Certifying the spin gap of the cation of 2,2′-bithiophene in the Hubbard model

The neutral parent is C₈H₆S₂, with the SMILES c1csc(-c2cccs2)c1. Its 10 heavy atoms, numbered in that order, have one π orbital each, and the 11 bonds are 1–2–…–9, 1–10, 4–10 and 5–9. The Hamiltonian is H = −t Σ hᵢⱼ + Σ εᵢnᵢ + U Σ nᵢ↑nᵢ↓, where hᵢⱼ = Σσ (c†ᵢσ cⱼσ + h.c.) hops along a bond. Here t = 1 and U = 2, so energies are in units of t. The site energy εᵢ is −2 on sulfurs 3 and 9, and 0 elsewhere.

For 11 π electrons in this finite lattice model, E(S) is the lowest energy with total spin S. Which spin lies lowest, and by how much?

Bounds are rounded outwards (lower ones down, upper ones up). Gaps and percentages come from the rounded numbers.

The Hückel levels are −3.034, −2.765, −1.320, −1.239, −1, −0.326, 0.806, 1.375, 1.549 and 1.955, so 11 free electrons leave an open shell, with one in the orbital at −0.326. Atom by atom, the frontier orbital is (0.21, 0.44, −0.07, −0.33, 0.33, 0.38, −0.21, −0.44, 0.07, −0.38) at −0.326. The table has the first four of the five possible spins.

S | multiplets | free electrons | E(S) ≤ (Lanczos vector)
1/2 | 27,720 | −19.04 | −13.160
3/2 | 19,800 | −17.24 | −11.685
5/2 | 4,950 | −14.62 | −9.932
7/2 | 440 | −11.75 | −8.174

The trial states suggest Δ = E(3/2) − E(1/2) ≈ 1.475, but a positive lower bound on Δ needs a lower bound on E(3/2) above −13.160. We minimize ⟨H⟩ over moments for which ⟨A†B⟩ is a positive semidefinite matrix, and verify the dual solution in interval arithmetic. The sector enters as ⟨A†Z⟩ = 0 for Z = Σnᵢ − 11 and the total Sᶻ − S and S⁺, which annihilate a multiplet's top state. Moments are averaged over the symmetry (1↔7, 2↔8, 3↔9, 4↔5, 6↔10). Rung 0 draws A and B from 1, cᵢσ, nᵢ, nᵢ↑nᵢ↓, cᵢ↑cᵢ↓ and the spins Sᵢ, and each later rung adds a family, all together with adjoints, spin-rotated images and i ↔ j.

rung | added | moments | seconds | E(1/2) ≥ | E(3/2) ≥ | Δ ≥ | Δ ≤
0 | – | 325 and 325 | 0.3 | −16.716 | −14.772 | −1.612 | 5.031
1 | nᵢ↓cᵢ↑ on the 10 atoms | 465 and 465 | 0.5 | −13.592 | −12.353 | 0.807 | 1.907
2 | Sᶻᵢcⱼ↑ + S⁻ᵢcⱼ↓ on the 11 bonds | 1054 and 1054 | 2.6 | −13.350 | −11.976 | 1.184 | 1.665
3 | Sᶻᵢcₖ↑ + S⁻ᵢcₖ↓ on the 14 pairs i, k two bonds apart | 2386 and 2386 | 20 | −13.262 | −11.924 | 1.236 | 1.577
4 | c†ⱼ↓cᵢ↑cᵢ↓ on the 11 bonds | 3700 and 3700 | 54 | −13.247 | −11.878 | 1.282 | 1.562
5 | c†ᵢσ cⱼσ′ and cᵢσ cⱼσ′ on the 11 bonds | 4394 and 4394 | 76 | −13.230 | −11.833 | 1.327 | 1.545

Rung 1 is the first to prove Δ > 0, and the last bracket is 15% as wide as the expected gap. For the other spins, rung 1 without the condition on S⁺ gives E(S) ≥ −10.550 for all S ≥ 5/2. So the ground state is a doublet, and these bounds put every other spin at least 1.327 higher. The differences of each rung's two lower bounds, 1.239, 1.374, 1.338, 1.369 and 1.397 from rung 1 on, are only estimates. At rung 2, a rotation-invariant mixture with only ⟨S²⟩ ≥ 15/4 has 534 moments and gives E(3/2) ≥ −13.419, a loss of 1.443. Keeping Sᶻ = 3/2 but dropping the condition on S⁺ gives −11.977, a loss of 0.001.

Some uncertified moments at rung 5, beside the symmetry-averaged trial states', are:

moment | S = 1/2, optimum | S = 1/2, trial | S = 3/2, optimum | S = 3/2, trial
⟨Sᶻ₁⟩ | 0.002 | −0.004 | 0.060 | −0.004
⟨Sᶻ₂⟩ | 0.123 | 0.128 | 0.245 | 0.305
⟨Sᶻ₃⟩ | −0.006 | −0.012 | 0.090 | 0.068
⟨Sᶻ₄⟩ | 0.056 | 0.058 | 0.183 | 0.230
⟨Sᶻ₆⟩ | 0.076 | 0.080 | 0.172 | 0.150
⟨h₁₂⟩ | 1.198 | 1.209 | 0.997 | 0.964
⟨h₁,₁₀⟩ | 1.312 | 1.324 | 1.216 | 1.432
⟨h₂₃⟩ | 1.033 | 1.039 | 0.732 | 0.616
⟨h₃₄⟩ | 0.912 | 0.911 | 0.853 | 0.909
⟨h₄₅⟩ | 1.015 | 1.013 | 0.923 | 0.811
⟨h₄,₁₀⟩ | 1.027 | 1.031 | 0.732 | 0.629
electrons per orbital at −1.320 | 1.935 | 1.945 | 1.570 | 1.686
electrons per orbital at −1.239 | 1.938 | 1.950 | 1.823 | 1.920
electrons per orbital at −1.000 | 1.930 | 1.946 | 1.500 | 1.271
electrons per orbital at −0.326 | 1.011 | 1.001 | 1.004 | 1.005
electrons per orbital at 0.806 | 0.081 | 0.065 | 0.833 | 0.960